Handy–Bessis bounds for the potential −2r − r² + 0.25r⁶ (three dimensions, ℓ = 3)

A particle in three dimensions has H = p² + V(r), with V = −2r − r² + 0.25r⁶ and ħ = 2m = 1. Its angular momentum is ℓ = 3. Bound the lowest level of this sector, E₀.

Bounds, including derived ones, are rounded outwards (lower ones down, upper ones up). Widths and widening factors come from the printed numbers.

The reduced radial function u obeys −u″ + Uu = Eu, with U = 12r⁻² − 2r − r² + 0.25r⁶, and vanishes at the origin like r⁴. The lowest state has no node, so μₜ = ∫rᵗ Gu dr, with G = r⁴, are the moments of a positive measure. For a test function Gh, (H − E)Gh = GR with
  R = −h″ − 8r⁻¹h′ + (0.25r⁶ − r² − 2r − E)h.
At E = E₀, ∫GRu dr = 0. Taking h = rᵗ gives
  0.25μₜ₊₆ − μₜ₊₂ − 2μₜ₊₁ − Eμₜ − t(t + 7)μₜ₋₂ = 0
With μ₀ = 1, in terms of E, μ₁, μ₋₁, μ₂, μ₃, μ₄ and μ₅,
  μ₆ = 4E + 8μ₁ + 4μ₂
  μ₇ = 4Eμ₁ + 32μ₋₁ + 8μ₂ + 4μ₃
  μ₈ = 72 + 4Eμ₂ + 8μ₃ + 4μ₄
  μ₉ = 120μ₁ + 4Eμ₃ + 8μ₄ + 4μ₅

Their Hankel matrix must be positive, also when weighted by r⁻¹. For instance,
  μ₄μ₆ − μ₅² = 4Eμ₄ + 8μ₁μ₄ + 4μ₂μ₄ − μ₅² ≥ 0
  μ₅μ₇ − μ₆² = −16E² − 64Eμ₁ − 32Eμ₂ − 64μ₁² − 64μ₁μ₂ + 4Eμ₁μ₅ − 16μ₂² + 8μ₂μ₅ + 4μ₃μ₅ + 32μ₅μ₋₁ ≥ 0
Where that fails, some h has R > 0, which the integral above forbids at E₀. At E = 5,
  h = r² − 5r + 6.34
  h′ = 2r − 5
  h″ = 2
  R = 0.25r⁸ − 1.25r⁷ + 1.585r⁶ − r⁴ + 3r³ − 1.34r² + 12.32r − 49.7 + 40r⁻¹
R is positive for r > 0, with minimum 0.31 at r ≈ 1.37. As h > 0 too, the local energy E + R/h exceeds E, and E₀ > 5 (Barta).
At E = 11,
  h = r⁴ − 6.7r³ + 14r² − 6.5r − 5.52
  h′ = 4r³ − 20.1r² + 28r − 6.5
  h″ = 12r² − 40.2r + 28
  R = 0.25r¹⁰ − 1.675r⁹ + 3.5r⁸ − 1.625r⁷ − 2.38r⁶ + 4.7r⁵ − 11.6r⁴ + 52.2r³ − 179.48r² + 283.54r − 191.28 + 52r⁻¹
R is positive for r > 0, with minimum 0.098 at r ≈ 1.87. Here h changes sign at r ≈ 2.15. Kept only where h < 0, so that hR < 0, the test function is a trial state of energy below E, so E₀ < 11.
The table has the best bounds found as more moments are used, each with an exactly checked h. Diagonalization guides the search for E. The interval's width is relative to the first excitation energy in this sector, E₁ − E₀ ≈ 11.5.

moments up to | matrix size | E₀ | width | seconds
r⁶ | 4 | ≥ −3.2 | — | 0.05
r⁸ | 5 | ≥ 6.2 | — | 0.07
r¹⁰ | 6 | [6.9, 10.3] | 0.30 | 0.1
r¹² | 7 | [8.08, 8.80] | 0.063 | 0.1
r¹⁴ | 8 | [8.21, 8.38] | 0.015 | 0.1
r¹⁶ | 9 | [8.309, 8.346] | 0.0032 | 0.2
r²⁰ | 11 | [8.31971, 8.3215] | 1.6×10⁻⁴ | 0.3
r²⁴ | 13 | [8.320071, 8.32016] | 7.7×10⁻⁶ | 0.3
r²⁸ | 15 | [8.3200859, 8.3200900] | 3.6×10⁻⁷ | 0.5
r³² | 17 | [8.3200868, 8.3200871] | 2.6×10⁻⁸ | 0.9

With moments up to r¹²: leaving out the matrix weighted by r⁻¹ widens the interval to [4.8, 20.2], by a factor of 21. Any positive factor may multiply both the measure and the test function, which changes the recursion. With moments up to r¹², and factors scaled to the diagonalized state's size:

factor | E₀ | width
exp(−r) | [8.12, 8.82] | 0.061
exp(−3r) | [7.87, 8.74] | 0.076
exp(−8r) | [7.5, 12.2] | 0.41
exp(−0.4r²) | [8.15, 8.48] | 0.029
exp(−r²) | [8.280, 8.49] | 0.018
exp(−3r²) | [−14.7, 12.6] | 2.4

With the factor exp(−r²),
  R = −h″ + (4r − 8r⁻¹)h′ + (0.25r⁶ − 5r² − 2r + 18 − E)h
  0.25μₜ₊₆ − 5μₜ₊₂ − 2μₜ₊₁ + [2(2t + 9) − E]μₜ − t(t + 7)μₜ₋₂ = 0
At E = 8.26,
  h = r⁶ − 7r⁵ + 18.9r⁴ − 26.7r³ + 22.3r² − 9.12r + 3.7
  h′ = 6r⁵ − 35r⁴ + 75.6r³ − 80.1r² + 44.6r − 9.12
  h″ = 30r⁴ − 140r³ + 226.8r² − 160.2r + 44.6
  R = 0.25r¹² − 1.75r¹¹ + 4.725r¹⁰ − 6.675r⁹ + 0.575r⁸ + 30.72r⁷ − 45.835r⁶ − 112.48r⁵ + 350.386r⁴ − 159.458r³ − 436.258r² + 668.2912r − 365.362 + 72.96r⁻¹
R is positive for r > 0, with minimum 0.024 at r ≈ 1.14. Also h > 0, so E₀ > 8.26.
At E = 8.55,
  h = r⁶ − 13r⁵ + 63r⁴ − 140r³ + 156r² − 93.2r + 14
  h′ = 6r⁵ − 65r⁴ + 252r³ − 420r² + 312r − 93.2
  h″ = 30r⁴ − 260r³ + 756r² − 840r + 312
  R = 0.25r¹² − 3.25r¹¹ + 15.75r¹⁰ − 35r⁹ + 34r⁸ + 39.7r⁷ − 252.05r⁶ + 191.15r⁵ + 1025.35r⁴ − 2069r³ + 66.6r² + 2918.46r − 2675.7 + 745.6r⁻¹
R is positive for r > 0, with minimum 0.31 at r ≈ 1.36. Here h changes sign at r ≈ 0.213 and 2.41, so E₀ < 8.55.

moments up to | E₀ with this factor | width | seconds
r⁶ | ≥ 6.1 | — | 0.04
r⁸ | [6.5, 10.0] | 0.30 | 0.07
r¹⁰ | [7.8, 8.75] | 0.083 | 0.07
r¹² | [8.280, 8.49] | 0.018 | 0.1
r¹⁴ | [8.285, 8.328] | 0.0037 | 0.1
r¹⁶ | [8.3172, 8.326] | 7.7×10⁻⁴ | 0.2
r²⁰ | [8.31981, 8.32017] | 3.1×10⁻⁵ | 0.2
r²⁴ | [8.320076, 8.3200907] | 1.3×10⁻⁶ | 0.4
r²⁸ | [8.3200868, 8.3200874] | 5.2×10⁻⁸ | 0.6

Together, these bounds put E₀ in [8.3200868, 8.3200871]. E₀ is concave in the coefficient of r⁶ in V, with slope ⟨r⁶⟩. The same method gives E₀ ≥ 7.961544 at 0.23 and E₀ ≥ 8.654618 at 0.27. The chords to E₀ ≤ 8.3200871 at 0.25 put ⟨r⁶⟩ in [16.7, 18.0], and diagonalization gives 17.3.

Let E* be the lowest level for ℓ = 4. With test functions r⁵ exp(−r²) h,
  R = −h″ + (4r − 10r⁻¹)h′ + (0.25r⁶ − 5r² − 2r + 22 − E)h
  0.25μₜ₊₆ − 5μₜ₊₂ − 2μₜ₊₁ + [2(2t + 11) − E]μₜ − t(t + 9)μₜ₋₂ = 0
  μ₆ = −88 + 4E + 8μ₁ + 20μ₂
  μ₇ = −104μ₁ + 4Eμ₁ + 40μ₋₁ + 8μ₂ + 20μ₃
  μ₈ = 88 − 120μ₂ + 4Eμ₂ + 8μ₃ + 20μ₄
At E = 11.8,
  h = r⁴ − 7r³ + 17r² − 17.25r + 7.55
  h′ = 4r³ − 21r² + 34r − 17.25
  h″ = 12r² − 42r + 34
  R = 0.25r¹⁰ − 1.75r⁹ + 4.25r⁸ − 4.3125r⁷ − 3.1125r⁶ + 33r⁵ − 44.8r⁴ − 103.15r³ + 254.15r² − 8.05r − 296.99 + 172.5r⁻¹
R is positive for r > 0, with minimum 0.090 at r ≈ 1.79. Also h > 0, so E* > 11.8.
At E = 12.4,
  h = r⁶ − 11r⁵ + 47r⁴ − 99r³ + 110.5r² − 65.1r + 12.78
  h′ = 6r⁵ − 55r⁴ + 188r³ − 297r² + 221r − 65.1
  h″ = 30r⁴ − 220r³ + 564r² − 594r + 221
  R = 0.25r¹² − 2.75r¹¹ + 11.75r¹⁰ − 24.75r⁹ + 22.625r⁸ + 36.725r⁷ − 176.205r⁶ + 75.4r⁵ + 758.7r⁴ − 1263.9r³ − 432.9r² + 2653.08r − 2308.312 + 651r⁻¹
R is positive for r > 0, with minimum 0.012 at r ≈ 2.08. Here h changes sign at r ≈ 0.346 and 2.56, so E* < 12.4.
Moments up to r²⁸ put E* in [12.2416039, 12.2416044], and E* − E₀ in [3.9215168, 3.9215176].